Superlattice of three kinds of layer, with ε₁, ε₂, ε₃, ε₄, ε₅, ε₆, ε₇ and ε₈

An infinite stack has layers of kinds A, B and C. A bracket is 1 if the layers that end at i match it, forwards or backwards, and 0 otherwise, where a dot matches any layer. The energy is the sum over i of w = ε₁[B] + ε₂[AB] + ε₃[AC] + ε₄[BC] + ε₅[ABA] + ε₆[ABC] + ε₇[B.C] + ε₈[BAC]. Bound the least energy per layer, E₀, over all sequences, for (ε₁, ε₂, ε₃, ε₄, ε₅, ε₆, ε₇, ε₈) = (2, −4, −2, 3, 2, 1, −2, −1), (1, −2, −1, −2, 2, −2, 1, 2) and (−1, 4, 3, −2, −2, 1, −1, 2).

A sequence is a walk v → v′ on 9 states, the last two symbols, and w(x) is the cost of appending x. For any function u, u(v′) − u(v) telescopes, so E₀ ≥ min [w + u(v′) − u(v)] over all steps. Any cycle's mean cost is an upper bound, and the best u reaches the minimum mean cycle.

For (2, −4, −2, 3, 2, 1, −2, −1), no step is cheaper than appending C to BA, so E₀ ≥ −2 − 2 − 1 = −5. Let fₖ(v) = min [w + fₖ₋₁(v′)], with f₀ = 0, be the least cost of k steps from v.

v | w(A) | w(B) | w(C) | f₁ | f₂ | f₃ | f₄
AA | 0 | −2 | −2 | −2 | −4 | −9 | −11
AB | −2 | 2 | 4 | −2 | −7 | −9 | −14
AC | −2 | 5 | 0 | −2 | −7 | −9 | −14
BA | 0 | −2 | −5 | −5 | −7 | −12 | −14
BB | −4 | 2 | 1 | −4 | −9 | −11 | −16
BC | −2 | 5 | −2 | −2 | −7 | −9 | −14
CA | 0 | −5 | −2 | −5 | −7 | −12 | −14
CB | −3 | 0 | 3 | −3 | −8 | −10 | −15
CC | −2 | 3 | 0 | −2 | −7 | −9 | −14

Cutting the walk into free pieces of k steps gives E₀ ≥ min fₖ/k = −5, −9/2, −4, −4. Karp's algorithm finds the cycle (ABAC), which gives E₀ ≤ −7/2, leaving gaps of 20%, 13%, 6.7%, 6.7%. Gaps are relative to the full range of the energy per layer, from the minimum to the maximum mean cycle, 15/2. Take u = min [fₖ + (7/2)k] over k = 0 to 4. Then no excess Δ = w + u(v′) − u(v) + 7/2 is negative:

v | u | Δ(A) | Δ(B) | Δ(C)
AA | 0 | 7/2 | 3/2 | 3/2
AB | 0 | 0 | 7/2 | 15/2
AC | 0 | 0 | 15/2 | 7/2
BA | −3/2 | 5 | 3 | 0
BB | −2 | 0 | 11/2 | 13/2
BC | 0 | 0 | 15/2 | 3/2
CA | −3/2 | 5 | 0 | 3
CB | −1 | 0 | 5/2 | 15/2
CC | 0 | 0 | 11/2 | 7/2

Δ vanishes along AC → CA → AB → BA → AC, which repeats (ABAC), so E₀ = (ε₁ + 2ε₂ + 2ε₃ + ε₅ + 2ε₇ + 2ε₈)/4 = −7/2. No other cycle ties. A cheapest fault, …(ABAC) AC (ABAC)…, pays 3 on CA → AC. Now vary ε₆ alone. As E₀ is concave, certificates at the crossings and limits (not shown) prove the whole table.

a ground state | E₀ | range
(ABCB) | (1 + ε₆)/2 | ε₆ ≤ −11
(ABC) | (ε₆ − 4)/3 | −11 ≤ ε₆ ≤ −8
(ABCCBAC) | (2ε₆ − 12)/7 | −8 ≤ ε₆ ≤ −25/4
(ABAC) | −7/2 | ε₆ ≥ −25/4

For (1, −2, −1, −2, 2, −2, 1, 2), no step is cheaper than appending C to AB, so E₀ ≥ −2 − 2 = −4.

v | w(A) | w(B) | w(C) | f₁ | f₂ | f₃ | f₄
AA | 0 | −1 | −1 | −1 | −5 | −6 | −10
AB | 0 | 1 | −4 | −4 | −5 | −9 | −10
AC | −1 | −1 | 0 | −1 | −5 | −6 | −10
BA | 0 | −1 | 2 | −1 | −5 | −6 | −10
BB | −2 | 1 | −1 | −2 | −3 | −7 | −8
BC | −1 | −1 | 1 | −1 | −5 | −6 | −10
CA | 0 | 2 | −1 | −1 | −2 | −6 | −7
CB | −4 | 2 | −2 | −4 | −5 | −9 | −10
CC | −1 | 0 | 0 | −1 | −4 | −5 | −9

So E₀ ≥ min fₖ/k = −4, −5/2, −3, −5/2. Karp's algorithm finds the cycle (ABCB), which gives E₀ ≤ −5/2, leaving gaps of 43%, 0, 14%, 0. Gaps are relative to the full range, 7/2. Take u = min [fₖ + (5/2)k] over k = 0 to 4. Then no excess Δ = w + u(v′) − u(v) + 5/2 is negative:

v | u | Δ(A) | Δ(B) | Δ(C)
AA | 0 | 5/2 | 0 | 3/2
AB | −3/2 | 4 | 5 | 0
AC | 0 | 3/2 | 0 | 5/2
BA | 0 | 5/2 | 0 | 9/2
BB | 0 | 1/2 | 7/2 | 3/2
BC | 0 | 3/2 | 0 | 7/2
CA | 0 | 5/2 | 3 | 3/2
CB | −3/2 | 0 | 6 | 2
CC | 0 | 3/2 | 1 | 5/2

Δ vanishes along CB → BA → AB → BC → CB, which repeats (ABCB), so E₀ = (ε₁ + ε₂ + ε₄ + ε₆)/2 = −5/2. No other cycle ties. A cheapest fault, …(ABCB) CB (ABCB)…, pays 2 on CB → BC. Now vary ε₈ alone.

a ground state | E₀ | range
(ABAC) | (2ε₈ − 1)/4 | ε₈ ≤ −17/2
(ABC) | (ε₈ − 5)/3 | −17/2 ≤ ε₈ ≤ −5/2
(ABCB) | −5/2 | ε₈ ≥ −5/2

For (−1, 4, 3, −2, −2, 1, −1, 2), no step is cheaper than appending B to CC, so E₀ ≥ −1 − 2 − 1 = −4.

v | w(A) | w(B) | w(C) | f₁ | f₂ | f₃ | f₄
AA | 0 | 3 | 3 | 0 | 0 | −2 | −5
AB | 2 | −1 | −1 | −1 | −4 | −7 | −9
AC | 3 | −3 | 0 | −3 | −5 | −8 | −11
BA | 0 | 3 | 4 | 0 | 0 | −1 | −4
BB | 4 | −1 | −3 | −3 | −6 | −8 | −11
BC | 3 | −3 | −1 | −3 | −5 | −8 | −11
CA | 0 | 4 | 3 | 0 | 0 | −2 | −5
CB | 5 | −2 | −2 | −2 | −5 | −8 | −10
CC | 3 | −4 | 0 | −4 | −6 | −9 | −12

So E₀ ≥ min fₖ/k = −4, −3, −3, −3. Karp's algorithm finds the cycle (BBC), which gives E₀ ≤ −8/3, leaving gaps of 23%, 5.6%, 5.6%, 5.6%. Gaps are relative to the full range, 71/12. Take u = min [fₖ + (8/3)k] over k = 0 to 4. Then no excess Δ = w + u(v′) − u(v) + 8/3 is negative:

v | u | Δ(A) | Δ(B) | Δ(C)
AA | 0 | 8/3 | 17/3 | 16/3
AB | 0 | 14/3 | 1 | 4/3
AC | −1/3 | 6 | 0 | 5/3
BA | 0 | 8/3 | 17/3 | 19/3
BB | −2/3 | 22/3 | 5/3 | 0
BC | −1/3 | 6 | 0 | 2/3
CA | 0 | 8/3 | 20/3 | 16/3
CB | 0 | 23/3 | 0 | 1/3
CC | −4/3 | 7 | 0 | 8/3

Δ vanishes along BC → CB → BB → BC, which repeats (BBC), so E₀ = (2ε₁ + 2ε₄ + 2ε₇)/3 = −8/3. No other cycle ties. A cheapest fault, …(BBC) BC (BBC)…, pays 1/3 on CB → BC. Now vary ε₄ alone.

a ground state | E₀ | range
(BC) | (2ε₄ − 1)/2 | ε₄ ≤ −5/2
(BBC) | (2ε₄ − 4)/3 | −5/2 ≤ ε₄ ≤ −1
(BBCC) | (ε₄ − 3)/2 | −1 ≤ ε₄ ≤ 1
(B) | −1 | ε₄ ≥ 1